Energy bounds for the spin-½ XX chain with correlated random bonds

An infinite chain has spins Sₙ of length ½ (ħ = 1). A bond of type A adds SˣₙSˣₙ₊₁ + SʸₙSʸₙ₊₁ to H, and one of type B adds 0.75 (SˣₙSˣₙ₊₁ + SʸₙSʸₙ₊₁). The letters form a Markov chain: A follows A with probability 1/2, and follows B with probability 1. Bound the ground-state energy per site, e.

Bounds are rounded outwards (lower ones down, upper ones up). Gaps and percentages come from the printed numbers.

A and B have frequencies 2/3 and 1/3. Share each term equally among the windows of three spins that hold it. H is the sum of the windows' operators, so e is at least the mean of their lowest levels.

bonds | frequency | operator | lowest level
AA | 1/3 | 0.5 (Sˣ₁Sˣ₂ + Sʸ₁Sʸ₂) + 0.5 (Sˣ₂Sˣ₃ + Sʸ₂Sʸ₃) | −√2/4 ≈ −0.3536
AB | 1/3 | 0.5 (Sˣ₁Sˣ₂ + Sʸ₁Sʸ₂) + 0.375 (Sˣ₂Sˣ₃ + Sʸ₂Sʸ₃) | −0.3125
BA | 1/3 | 0.375 (Sˣ₁Sˣ₂ + Sʸ₁Sʸ₂) + 0.5 (Sˣ₂Sˣ₃ + Sʸ₂Sʸ₃) | −0.3125

So e ≥ −0.3262.

On five spins equal shares give −0.3153. Shares may depend on the word, if they still add up along the chain. These optimized and rounded ones do better:

bonds | frequency | operator | lowest level
AAAA | 1/12 | 0.15 (Sˣ₁Sˣ₂ + Sʸ₁Sʸ₂) + 0.35 (Sˣ₂Sˣ₃ + Sʸ₂Sʸ₃) + 0.35 (Sˣ₃Sˣ₄ + Sʸ₃Sʸ₄) + 0.15 (Sˣ₄Sˣ₅ + Sʸ₄Sʸ₅) | −(3 + √107)/40 ≈ −0.3336
AAAB | 1/12 | 0.15 (Sˣ₁Sˣ₂ + Sʸ₁Sʸ₂) + 0.35 (Sˣ₂Sˣ₃ + Sʸ₂Sʸ₃) + 0.4 (Sˣ₃Sˣ₄ + Sʸ₃Sʸ₄) + 0.15 (Sˣ₄Sˣ₅ + Sʸ₄Sʸ₅) | −(3 + √122)/40 ≈ −0.3511
AABA | 1/6 | 0.15 (Sˣ₁Sˣ₂ + Sʸ₁Sʸ₂) + 0.3 (Sˣ₂Sˣ₃ + Sʸ₂Sʸ₃) + 0.2 (Sˣ₃Sˣ₄ + Sʸ₃Sʸ₄) + 0.15 (Sˣ₄Sˣ₅ + Sʸ₄Sʸ₅) | −(3 + √61)/40 ≈ −0.2703
ABAA | 1/6 | 0.15 (Sˣ₁Sˣ₂ + Sʸ₁Sʸ₂) + 0.25 (Sˣ₂Sˣ₃ + Sʸ₂Sʸ₃) + 0.3 (Sˣ₃Sˣ₄ + Sʸ₃Sʸ₄) + 0.15 (Sˣ₄Sˣ₅ + Sʸ₄Sʸ₅) | −(3 + √70)/40 ≈ −0.2842
ABAB | 1/6 | 0.15 (Sˣ₁Sˣ₂ + Sʸ₁Sʸ₂) + 0.25 (Sˣ₂Sˣ₃ + Sʸ₂Sʸ₃) + 0.35 (Sˣ₃Sˣ₄ + Sʸ₃Sʸ₄) + 0.15 (Sˣ₄Sˣ₅ + Sʸ₄Sʸ₅) | −(3 + √83)/40 ≈ −0.3028
BAAA | 1/12 | 0.15 (Sˣ₁Sˣ₂ + Sʸ₁Sʸ₂) + 0.4 (Sˣ₂Sˣ₃ + Sʸ₂Sʸ₃) + 0.35 (Sˣ₃Sˣ₄ + Sʸ₃Sʸ₄) + 0.15 (Sˣ₄Sˣ₅ + Sʸ₄Sʸ₅) | −(3 + √122)/40 ≈ −0.3511
BAAB | 1/12 | 0.15 (Sˣ₁Sˣ₂ + Sʸ₁Sʸ₂) + 0.4 (Sˣ₂Sˣ₃ + Sʸ₂Sʸ₃) + 0.4 (Sˣ₃Sˣ₄ + Sʸ₃Sʸ₄) + 0.15 (Sˣ₄Sˣ₅ + Sʸ₄Sʸ₅) | −(3 + √137)/40 ≈ −0.3676
BABA | 1/6 | 0.15 (Sˣ₁Sˣ₂ + Sʸ₁Sʸ₂) + 0.35 (Sˣ₂Sˣ₃ + Sʸ₂Sʸ₃) + 0.2 (Sˣ₃Sˣ₄ + Sʸ₃Sʸ₄) + 0.15 (Sˣ₄Sˣ₅ + Sʸ₄Sʸ₅) | −(3 + √74)/40 ≈ −0.2901

So e ≥ −0.3082.

From above, cut the chain into blocks in symmetrized ground states, so that cut bonds average to zero. For example, open blocks have ground energies −0.500 for A, −0.375 for B, −1.118 for AAA, −1.008 for AAB, −1.068 for ABA and −0.901 for BAB. Cuts chosen from left to right, each after seeing the bonds of the longest allowed block and the next bond, give e ≤ −0.229 for blocks of up to 2 spins, −0.258 for 4, −0.272 for 6, −0.278 for 8 and −0.282 for 10.

In the optimized lower bounds below, each window may pass to the next any operator on their common spins, which can beat the shares printed above. A gap is the distance to −0.282, as a fraction of |e| ≈ 0.282.

spins | words | equal shares | gap | optimized | gap | time
3 | 3 | −0.3262 | 16% | −0.3262 | 16% | 0.06 s
4 | 5 | −0.343 | 22% | −0.326 | 16% | 0.2 s
5 | 8 | −0.3153 | 12% | −0.308 | 9.2% | 0.5 s
6 | 13 | −0.322 | 14% | −0.308 | 9.2% | 2 s

Hence −0.308 ≤ e ≤ −0.282. The lower bound comes from the optimized windows of five spins in this table, by a separate certificate that is not printed. As an uncertified estimate, a matrix-product state on a typical sample of 1500 bonds has −0.295 per site, which suggests that roughly 50% of this gap is the upper bound's.